Moment hierarchy for the mixed-spin (1/2, 1) Heisenberg model on a 1/2-depleted body-centred cubic lattice, J = (1, 0.8, 1, 1)

Spins 1/2 (A sites) and 1 (B sites) sit on an infinite body-centred cubic lattice with 1/2 of its sites removed. Its 3D cell has four sites (A1, A2, B1, B2), and B1(1,0,0) is B1 shifted by (1,0,0) cells. Each cell's nine bonds form four symmetry classes:
class 1, J₁ = 1: A1–A2 (making dimers)
class 2, J₂ = 0.8: B1–B1(1,0,0), B2–B2(1,0,0) (making chains)
class 3, J₃ = 1: A1–A1(1,0,0), A2–A2(1,0,0) (making chains)
class 4, J₄ = 1: A1–B1, A1–B2, A2–B1(0,0,1), A2–B2(0,−1,0) (making chains)
H = Σ J Sᵢ·Sⱼ counts each bond once, with ħ = 1. Bound the ground-state energy per site, e.

Bounds and proved ranges are rounded outwards (lower ends down, upper ends up). Gaps and percentages come from the printed numbers.

Let c₁, c₂, c₃, c₄ be the means of ⟨S·S⟩ over each class. Then e = 0.25 c₁ + 0.4 c₂ + 0.5 c₃ + c₄. Squares give a first bound. Their four-spin terms cancel by S×S = iS, and an unbonded pair is given its extreme S·S.
Let S be A1's spin, and L₁ the spin of A2, L₃ the sum over A1(1,0,0), A1(−1,0,0) and L₄ the sum over B1, B2. For U = −4.2 S − 0.4 L₁ − 0.4 L₃ − 0.5 L₄ + iS×(0.8 L₁ + 0.8 L₃ + L₄) and V = 2.1 + S·(0.8 L₁ + 0.8 L₃ + L₄),
  0 ≤ U†·U + V² = 17.64 + 12.16 S·L₁ + 12.16 S·L₃ + 14.8 S·L₄ + 0.64 L₁² + 1.28 L₁·L₃ + 1.6 L₁·L₄ + 0.64 L₃² + 1.6 L₃·L₄ + L₄².
On average S·L₁ = c₁, S·L₃ = 2c₃, S·L₄ = 2c₄, L₁² = 0.75, L₁·L₃ ≤ 0.5, L₁·L₄ ≤ 1, L₃² ≤ 2, L₃·L₄ ≤ 2 and L₄² ≤ 6, so 12.16 c₁ + 24.32 c₃ + 29.6 c₄ ≥ −30.84.
Let S be B1's spin, and L₂ the sum over B1(1,0,0), B1(−1,0,0) and L₄ the sum over A1, A2(0,0,−1). For U = −4S − L₂ − L₄ + iS×(L₂ + L₄) and V = 4 + S·(L₂ + L₄),
  0 ≤ U†·U + V² = 48 + 21S·L₂ + 21S·L₄ + 3L₂² + 6L₂·L₄ + 3L₄².
On average S·L₂ = 2c₂, S·L₄ = 2c₄, L₂² ≤ 6, L₂·L₄ ≤ 2 and L₄² ≤ 2, so 42c₂ + 42c₄ ≥ −84.
Multiplying by 0.02027 and 0.009524 and adding gives e ≥ −1.42515 + R, with the remainder R = 0.00352 c₁ − 0.000008 c₂ + 0.00704 c₃ (rounded away from zero). Since c₁ ≥ −3/4, c₂ ≤ 1 and c₃ ≥ −3/4, R ≥ −0.00793. So e ≥ −1.4331.

Any state bounds e from above. These repeat a unit along the given cell vectors, perhaps with commuting or disjoint gates on top, so that interval arithmetic can evaluate them on the infinite lattice.
optimized unit | repeated by | e ≤
eight unentangled spins | (2,0,0) (1,1,0) (1,0,−1) | −1.0875 + 10⁻⁶
eight spins with 18 commuting gates exp(−iθSᶻSᶻ), one a bond, in local axes | (2,0,0) (1,1,0) (1,0,−1) | −1.2705
one 8-site cluster | (2,0,0) (1,1,0) (1,0,−1) | −1.2110
two 8-site clusters joined by one 4-site, two 3-site and three 2-site gates | (3,1,0) (1,0,1) (1,−1,0) | −1.2766

The matrix ⟨P†Q⟩ over any list of operators is positive semidefinite in every state. A ground state averaged over symmetries keeps its energy, so entries can be equated under translations and 4 point operations, and many vanish or coincide by spin symmetries and time reversal. Optimizing over the remaining entries, or moments, is a semidefinite program, whose dual certificate is verified in interval arithmetic. Lists are centred on A1 and B1, with 1 included, and reach is the sum of an operator's sites' distances from the centre, in bonds. For example, with A1, A2, A1(1,0,0) as sites 0 to 2, the matrix's real part, summed over components, includes
P \ Q | S₀ | S₁ | S₂ | iS₀×S₁ | iS₀×S₂
S₀ | 3/4 | c₁ | c₃ | −c₁ | −c₃
S₁ | c₁ | 3/4 | ⟨S₁·S₂⟩ | c₁ | 0
S₂ | c₃ | ⟨S₁·S₂⟩ | 3/4 | 0 | c₃
iS₀×S₁ | −c₁ | c₁ | 0 | 3/8 − (1/2)c₁ | (1/2)⟨S₁·S₂⟩
iS₀×S₂ | −c₃ | 0 | c₃ | (1/2)⟨S₁·S₂⟩ | 3/8 − (1/2)c₃

rung | operators added (how many at each centre) | moments | e ≥ | relative gap to −1.2766 | uncertified c₁, c₂, c₃, c₄ | seconds
1 | Sᵢ to reach 1 (6+5) | 13 | −2.5873 | 103% | −0.75, −2.00, −0.75, −1.22 | <0.1
2 | Sᵢ to reach 3 (40+35) | 146 | −2.5873 | 103% | −0.75, −2.00, −0.75, −1.22 | <0.1
3 | Sᵢ·Sⱼ on bonds to reach 3 (23+18) | 245 | −1.8845 | 48% | −0.38, −1.98, −0.36, −0.82 | <0.1
4 | Sᵢ×Sⱼ on bonds to reach 3 (23+18) | 427 | −1.3724 | 7.5% | −0.29, −1.28, −0.30, −0.64 | 0.1
5 | rank-2 SᵢSⱼ on bonds to reach 3 (23+18) | 427 | −1.3724 | 7.5% | −0.29, −1.28, −0.30, −0.64 | 0.1
6 | products of spins two steps apart to reach 2 (66+48) | 1118 | −1.3487 | 5.6% | −0.28, −1.26, −0.29, −0.63 | 0.6
7 | three-spin products to reach 2 (40+24) | 1326 | −1.3473 | 5.5% | −0.28, −1.26, −0.29, −0.63 | 1
8 | Sᵢ to reach 4 (78+69); Sᵢ·Sⱼ on bonds to reach 5 (59+50); Sᵢ×Sⱼ on bonds to reach 5 (59+50); rank-2 SᵢSⱼ on bonds to reach 5 (59+50) | 4127 | −1.3376 | 4.8% | −0.27, −1.25, −0.29, −0.62 | 20
Rank 2 is the symmetric traceless part of the tensor product, and pairs two steps apart get all three products. Three-spin products live on connected triples, as Sᵢ(Sⱼ·Sₖ) and Sᵢ·(Sⱼ×Sₖ). The levels of a two-arm star require 2c₄ ≥ −1.5, but rungs 1, 2 and 3 have −2.44, −2.44 and −1.64. Rung 4 has −1.28.

Starting from rung 7's −1.3473, each group of operators is either dropped or extended by one shell, and the extensions' gains were used to choose rung 8:
operators | e ≥ if dropped | next reach (how many) | moments | e ≥ if extended
Sᵢ | −1.4019 | 4 (78+69) | 2390 | −1.3419
Sᵢ·Sⱼ on bonds | −1.3542 | 5 (59+50) | 1907 | −1.3473
Sᵢ×Sⱼ on bonds | −1.3790 | 5 (59+50) | 2482 | −1.3418
rank-2 SᵢSⱼ on bonds | −1.3473 | 5 (59+50) | 3063 | −1.3473
products of spins two steps apart | −1.3655 | not run | – | –
three-spin products | −1.3487 | 3 (112+80) | 2245 | −1.3459
Dropping Sᵢ costs most, 0.0546 or 77% of that rung's gap. Adding Sᵢ·Sⱼ on bonds gained 0.7028 at first, but only 0.0069 of that is lost by dropping them now.

Rung 8 raises the −1.4331 worked out above to −1.3376, with a separate certificate that isn't printed. So −1.3376 ≤ e ≤ −1.2766, which is 0.1891 to 0.2501 below the unentangled state's −1.0875. Quantum Monte Carlo on 768 sites at temperature 1/20 gives an uncertified −1.3051 ± 0.0002, 53% of the way from the lower bound to the upper. Minimizing and maximizing a mean under rung 7 and e ≤ −1.2766 bounds it too.
symmetry-averaged mean | rung 8, uncertified | best trial state | proved range
c₁ | −0.272 | −0.221 | −0.500 to 0.080
c₂ | −1.252 | −1.217 | −1.388 to −1.003
c₃ | −0.292 | −0.285 | not run
c₄ | −0.623 | −0.592 | −0.723 to −0.453
S·S on A1–A2(1,0,0) (2 steps) | 0.201 | not run | ≥ −0.149
S·S on A1–B1(1,0,0) (2 steps) | 0.444 | not run | ≥ 0.274
S·S on A1–A2(2,0,0) (3 steps) | −0.195 | not run | ≥ −0.444
S·S on A1–A2(1,1,0) (3 steps) | −0.208 | not run | not run
S·S on A1–A2(2,1,0) (4 steps) | 0.207 | not run | not run

At other values of J₃, rung 7 and a state with commuting gates, its repeating unit and angles chosen afresh for each row, give these bounds, beside the rung's uncertified means:
J₃ | e ≥ | e ≤ | relative gap | c₁ | c₂ | c₃ | c₄ | S·S on A1–A2(1,0,0)
0.25 | −1.2487 | −1.1758 | 6.2% | −0.30 | −1.23 | −0.23 | −0.65 | 0.20
0.5 | −1.2788 | −1.2050 | 6.1% | −0.29 | −1.24 | −0.25 | −0.65 | 0.20
0.75 | −1.3118 | −1.2366 | 6.1% | −0.28 | −1.25 | −0.27 | −0.64 | 0.21
1.25 | −1.3850 | −1.3064 | 6.0% | −0.27 | −1.27 | −0.31 | −0.62 | 0.21
1.5 | −1.4246 | −1.3440 | 6.0% | −0.26 | −1.28 | −0.32 | −0.61 | 0.20
2 | −1.5083 | −1.4235 | 6.0% | −0.24 | −1.30 | −0.35 | −0.58 | 0.20